Contact forces on a line: energy bounds for ABCD with masses 6 : 2 : 4 : 1

Particles on a continuous line, at zero total momentum, have H = Σpᵢ²/2mᵢ − Σgᵢⱼ δ(xᵢ − xⱼ), with ħ = 1, masses m_A = 6, m_B = 2, m_C = 4 and m_D = 1, and couplings g_AB = 1, g_AC = 1, g_AD = 4, g_BC = 4, g_BD = 3 and g_CD = 4. Bound the bottom E of the spectrum of ABCD, and test its stability.

Bounds given as decimals are rounded outwards (lower ones down, upper ones up), and decimal values of ε down. Percentages come from the printed numbers.

Pairs. If the kinetic energy is shared out as Σaᵢⱼpᵢⱼ², with pᵢⱼ conjugate to xᵢ − xⱼ, each attractive pair contributes at least −g²/4a. With μ the reduced mass, the naive a = 1/(6μ) drops the pairs' overall motion, and Hall and Post's a = (mᵢ + mⱼ)/(2μΣm) does not. Their optimized version also mixes spectators' momenta into each pᵢⱼ (particles are numbered alphabetically). Percentages are gaps to the best upper bound, relative to its size.
The attractive pairs AB, AC, AD, BC, BD and CD get a = (1/9, 5/72, 7/36, 1/8, 1/4, 5/24) and E ≥ −9/4 − 18/5 − 144/7 − 32 − 9 − 96/5 ≥ −86.63 (92%), or a = (8/39, 25/156, 49/156, 9/52, 9/52, 25/104) and E ≥ −39/32 − 39/25 − 624/49 − 208/9 − 13 − 416/25 ≥ −68.27 (51%). With p₁₂ = (p₁ − p₂)/2 + (1/9)p₄, p₁₃ = (p₁ − p₃)/2 − (1/7)p₂, p₁₄ = (p₁ − p₄)/2 + (3/20)(p₂ + p₃), p₂₃ = (p₂ − p₃)/2 − (1/7)(p₁ + p₄), p₂₄ = (p₂ − p₄)/2 + (1/24)p₁ + (1/8)p₃ and p₃₄ = (p₃ − p₄)/2 + (3/20)p₁ + (1/4)p₂, the shares can be a = (0.084161, 0.068343, 0.33727, 0.28638, 0.27638, 0.31988), rounded down, and E ≥ −53.11 (18%).

Orderings. Cut space into the orderings of the particles, and split each contact's g into shares y and y′ for the two orderings that meet there. In one ordering, give the particles numbers u that step up by y from left to right. Completing the squares |∂ᵢΨ + 2mᵢuᵢΨ|², with Σmu shifted to 0, absorbs those shares and leaves the energy ε = −2[Σmu² − (Σmu)²/Σm], so E ≥ min ε. One choice is y = g/2. Another is Barta's, 2mᵢuᵢ = −∂ᵢ ln ψ for ψ = exp(−Σκᵢⱼ|xᵢ − xⱼ|) with κ = μg, and then ε is ψ's local energy. Mirror images are counted together.
Here κ = 3/2 (AB), 12/5 (AC), 24/7 (AD), 16/3 (BC), 2 (BD) and 16/5 (CD).
ordering | ε for y = g/2 | 2mu from ψ | its ε
ABCD | −709/13 | −513/70, −35/6, 68/15, 302/35 | −52.78
ABDC | −1059/13 | −513/70, −35/6, 78/35, 164/15 | −30.41
ACBD | −525/13 | −513/70, −92/15, 29/6, 302/35 | −52.25
ACDB | −708/13 | −513/70, −92/15, 162/35, 53/6 | −39.40
ADBC | −1965/13 | −513/70, −62/35, −11/6, 164/15 | −21.83
ADCB | −1840/13 | −513/70, −62/35, 4/15, 53/6 | −25.57
BACD | −177/13 | −53/6, −303/70, 68/15, 302/35 | −60.87
BADC | −1203/13 | −53/6, −303/70, 78/35, 164/15 | −38.50
BCAD | −405/13 | −53/6, −4/15, 33/70, 302/35 | −56.77
BDAC | −669/13 | −53/6, −162/35, 177/70, 164/15 | −45.70
CABD | −141/13 | −164/15, −177/70, 29/6, 302/35 | −58.55
CBAD | −605/13 | −164/15, 11/6, 33/70, 302/35 | −53.03
Halving is limited by ADBC, where u = (0, 2, 7/2, 11/2) and E ≥ −2[299/2 − 31²/13] = −1965/13 (235%). Barta's choice is limited by BACD, and gives E ≥ −60.87 (35%).

Best shares. Maximizing min ε, with y + y′ ≥ g at each contact, is a convex problem, whose solution is rounded here. The last column compares its multipliers with the orderings' probabilities in the best one-term trial state, each rounded so that they add up to 1.
ordering | y | ε | probability
ABCD | −0.57, 2.04, 3.02 | −45.81 | 0.095 / 0.090
ABDC | −0.57, 2.3, 0.98 | −45.94 | 0.049 / 0.058
ACBD | 0.01, 1.96, 2.58 | −45.74 | 0.099 / 0.096
ACDB | 0.05, 2.83, 0.42 | −45.76 | 0.076 / 0.083
ADBC | 0.51, 0.7, 1.85 | −45.89 | 0.053 / 0.074
ADCB | 0.45, 1.17, 2.15 | −46.04 | 0.075 / 0.098
BACD | 1.57, 0.8, 3.29 | −45.79 | 0.107 / 0.093
BADC | 1.57, 1.51, 0.71 | −45.77 | 0.061 / 0.060
BCAD | 2.08, 0.2, 3.55 | −45.82 | 0.136 / 0.118
BDAC | 0.2, 2.49, 0.95 | −46.02 | 0.067 / 0.065
CABD | 0.99, 1.25, 2.8 | −45.87 | 0.083 / 0.076
CBAD | 1.92, −0.25, 3.49 | −45.81 | 0.099 / 0.089
So E ≥ −46.04, and with six decimals in y, E ≥ −45.84 (1.6%, 0.1 s).

Upper bounds. The state exp(−Σ c × gap between neighbours) is continuous if each rate c depends only on the two groups that the gap separates, and an ordering then has weight Π1/c, as does its mirror image.
Barta's ψ has c = 513/70 (A|BCD), 53/6 (B|ACD), 164/15 (C|ABD), 302/35 (D|ABC), 1382/105 (AB|CD), 2827/210 (AC|BD) and 91/10 (AD|BC), and the weighted mean of its unrounded ε gives E ≤ −43.59. Rates (9.4, 9.1, 12, 7.8, 14, 13, 11) give −44.69, and a sum of six such terms gives −45.10 (5.4 s).

Result. The same method bounds the fragments, whose energies are the break-up thresholds. For the whole cluster, −45.84 ≤ E ≤ −45.10. The thresholds obey E(BCD) ≥ −25.77, E(ACD) ≥ −20.10, E(BC) + E(AD) ≥ −17.53 and E(ABC) ≥ −14.74, and the rest are no lower than the last, so ABCD is stable by at least 19.